Bounds on the charge dispersion of a superconducting island with Josephson energy 6 cos φ + 8 cos 2φ + 20 cos 4φ

A superconducting island has H = 4(n − g)² + V in units of its charging energy e²/2C, with V = 6 cos φ + 8 cos 2φ + 20 cos 4φ. The phase φ has period 2π, and n = −i d/dφ counts Cooper pairs, with no cut-off. The offset charge is g. Bound the charge dispersion, Δ, which is the ground energy at g = ½ minus that at g = 0.

Bounds, including derived ones, are rounded outwards (lower ones down, upper ones up). The relative width of Δ's interval comes from the printed numbers.

Gauging g away makes ψ periodic at g = 0 and antiperiodic at g = ½. Let E₀ be the lowest periodic level, and E₊ and E₋ the lowest even and odd antiperiodic ones, so that Δ = min(E₊, E₋) − E₀. In z = cos φ, V = 160z⁴ − 144z² + 6z + 12. Each of these states has the sign of a known function G, so μₜ = ∫zᵗ Gψ dφ are moments of a positive measure (Handy and Bessis). Write (H − E)Gh = GR, with primes for d/dz. Then ∫GRψ = 0 for h = zᵗ is their recursion, and their Hankel minors are nonnegative.
For E₀, with G = 1 and μ₀ = 1:
  R = (4z² − 4)h″ + 4zh′ + (160z⁴ − 144z² + 6z + 12 − E)h
  160μₜ₊₄ − 144μₜ₊₂ + 6μₜ₊₁ + [4(t² + 3) − E]μₜ − 4t(t − 1)μₜ₋₂ = 0
  μ₄ = (−12 + E − 6μ₁ + 144μ₂)/160
  μ₅ = (−16μ₁ + Eμ₁ − 6μ₂ + 144μ₃)/160
  μ₆ = (−28 + 9E − 54μ₁ + 1016μ₂ + 10Eμ₂ − 60μ₃)/1600
  μ₂μ₄ − μ₃² = (−12μ₂ + Eμ₂ − 6μ₁μ₂ + 144μ₂² − 160μ₃²)/160 ≥ 0
For E₊, with G = cos(φ/2) and μ₀ = 1:
  R = (4z² − 4)h″ + (8z − 4)h′ + (160z⁴ − 144z² + 6z + 13 − E)h
  160μₜ₊₄ − 144μₜ₊₂ + 6μₜ₊₁ + [(4t² + 4t + 13) − E]μₜ − 4tμₜ₋₁ − 4t(t − 1)μₜ₋₂ = 0
  μ₄ = (−13 + E − 6μ₁ + 144μ₂)/160
  μ₅ = (4 − 21μ₁ + Eμ₁ − 6μ₂ + 144μ₃)/160
  μ₆ = (−37 + 9E + 26μ₁ + 926μ₂ + 10Eμ₂ − 60μ₃)/1600
  μ₂μ₄ − μ₃² = (−13μ₂ + Eμ₂ − 6μ₁μ₂ + 144μ₂² − 160μ₃²)/160 ≥ 0
For E₋, with G = sin(φ/2) and μ₀ = 1:
  R = (4z² − 4)h″ + (8z + 4)h′ + (160z⁴ − 144z² + 6z + 13 − E)h
  160μₜ₊₄ − 144μₜ₊₂ + 6μₜ₊₁ + [(4t² + 4t + 13) − E]μₜ + 4tμₜ₋₁ − 4t(t − 1)μₜ₋₂ = 0
  μ₄ = (−13 + E − 6μ₁ + 144μ₂)/160
  μ₅ = (−4 − 21μ₁ + Eμ₁ − 6μ₂ + 144μ₃)/160
  μ₆ = (−37 + 9E − 134μ₁ + 926μ₂ + 10Eμ₂ − 60μ₃)/1600
  μ₂μ₄ − μ₃² = (−13μ₂ + Eμ₂ − 6μ₁μ₂ + 144μ₂² − 160μ₃²)/160 ≥ 0

An h with R > 0 contradicts this, and so excludes E. For G = 1 and E = −6.3,
  h = z⁸ − 0.5z⁷ − 1.6z⁶ + 1.5z⁵ − 0.8z⁴ − 0.6z³ + 1.2z² − 0.6z + 0.572
  h′ = 8z⁷ − 3.5z⁶ − 9.6z⁵ + 7.5z⁴ − 3.2z³ − 1.8z² + 2.4z − 0.6
  h″ = 56z⁶ − 21z⁵ − 48z⁴ + 30z³ − 9.6z² − 3.6z + 2.4
  R = 160z¹² − 80z¹¹ − 400z¹⁰ + 318z⁹ + 373.7z⁸ − 428.75z⁷ − 167.48z⁶ + 247.05z⁵ + 41.28z⁴ − 58.98z³ − 6.408z² + 4.452z + 0.8676
R is positive for −1 < z < 1, with minimum 0.044 at z ≈ −0.697. As h > 0 too, the local energy E + R/h exceeds E, and E₀ > −6.3 (Barta).
For G = 1 and E = −5.2,
  h = −z⁸ + 0.7z⁷ + 1.7z⁶ − 2z⁵ + 0.6z⁴ + 0.74z³ − 1.115z² + 0.86z − 0.512
  h′ = −8z⁷ + 4.9z⁶ + 10.2z⁵ − 10z⁴ + 2.4z³ + 2.22z² − 2.23z + 0.86
  h″ = −56z⁶ + 29.4z⁵ + 51z⁴ − 40z³ + 7.2z² + 4.44z − 2.23
  R = −160z¹² + 112z¹¹ + 416z¹⁰ − 426.8z⁹ − 417.8z⁸ + 565.84z⁷ + 221.24z⁶ − 317.36z⁵ − 72.2z⁴ + 68.838z³ + 13.07z² − 2.6z + 0.1136
R is positive for −1 < z < 1, with minimum 0.0041 at z ≈ −0.465. Here h < 0, so the local energy E + R/h is below E, and E₀ < −5.2.
For G = sin(φ/2) and E = −6,
  h = z⁸ − 0.6z⁷ − 1.6z⁶ + 1.3z⁵ − z⁴ − 0.1z³ + 1.43z² − 0.62z + 0.744
  h′ = 8z⁷ − 4.2z⁶ − 9.6z⁵ + 6.5z⁴ − 4z³ − 0.3z² + 2.86z − 0.62
  h″ = 56z⁶ − 25.2z⁵ − 48z⁴ + 26z³ − 12z² − 0.6z + 2.86
  R = 160z¹² − 96z¹¹ − 400z¹⁰ + 300.4z⁹ + 373.8z⁸ − 326.6z⁷ − 159.4z⁶ + 152.3z⁵ + 31.52z⁴ − 28.84z³ − 2.566z² + 1.564z + 0.216
R is positive for −1 < z < 1, with minimum 0.020 at z ≈ −0.171. Also h > 0, so E₋ > −6.
For G = sin(φ/2) and E = −5.4,
  h = −z⁸ + z⁷ + 1.7z⁶ − 2z⁵ + 1.2z⁴ + 0.3z³ − 1.59z² + 0.85z − 0.867
  h′ = −8z⁷ + 7z⁶ + 10.2z⁵ − 10z⁴ + 4.8z³ + 0.9z² − 3.18z + 0.85
  h″ = −56z⁶ + 42z⁵ + 51z⁴ − 40z³ + 14.4z² + 1.8z − 3.18
  R = −160z¹² + 160z¹¹ + 416z¹⁰ − 470z⁹ − 353.2z⁸ + 556.6z⁷ + 129.68z⁶ − 304z⁵ − 33.88z⁴ + 67.18z³ + 8.532z² − 2.682z + 0.1672
R is positive for −1 < z < 1, with minimum 0.013 at z ≈ −0.849. Here h < 0, so the local energy E + R/h is below E, and E₋ < −5.4.
Together these prove only E₋ − E₀ < 0.9. The table has the best bounds found as more moments are used, each with an exactly checked h. Diagonalization guides the search for E.

moments up to | E₀ | E₊ | E₋ | Δ | seconds
z⁴ | [−24.5, 34.3] | [−23.6, 35.1] | [−23.6, 35.2] | ≤ 59.6 | 0.1
z⁶ | [−23.0, 16.5] | [−17.9, 17.7] | [−21.9, 16.7] | ≤ 39.7 | 0.1
z⁸ | [−10.0, 4.1] | [−9.7, 6.4] | [−9.4, −1.5] | ≤ 8.5 | 0.1
z¹⁰ | [−9.0, −2.2] | [−5.5, −2.0] | [−8.4, −2.4] | ≤ 6.6 | 0.1
z¹² | [−6.17, −5.38] | [−4.5, −2.9] | [−5.95, −5.53] | ≤ 0.64 | 0.2
z¹⁶ | [−5.818, −5.797] | [−3.661, −3.620] | [−5.7501, −5.7409] | [0.0469, 0.0771] | 0.2
z²⁰ | [−5.80739, −5.80712] | [−3.64257, −3.64203] | [−5.74551, −5.74538] | [0.06161, 0.06201] | 0.4
z²⁴ | [−5.8072540, −5.8072519] | [−3.6422869, −3.6422825] | [−5.74544344, −5.74544253] | [0.06180846, 0.06181147] | 0.6

The last interval for Δ has a width of 4.9×10⁻⁵ times its midpoint. At g = ½ the ground state is odd about φ = 0 in this gauge, and the first excitation energy lies in [2.10315563, 2.10316094].

The same method gives Δ as the capacitance is scaled, with V and the unit of energy kept.

factor | Δ
0.5 | [0.508923, 0.508970]
1 | [0.06180846, 0.06181147]
2 | [0.00141923, 0.00141961]
3 | [0.000051157, 0.000051183]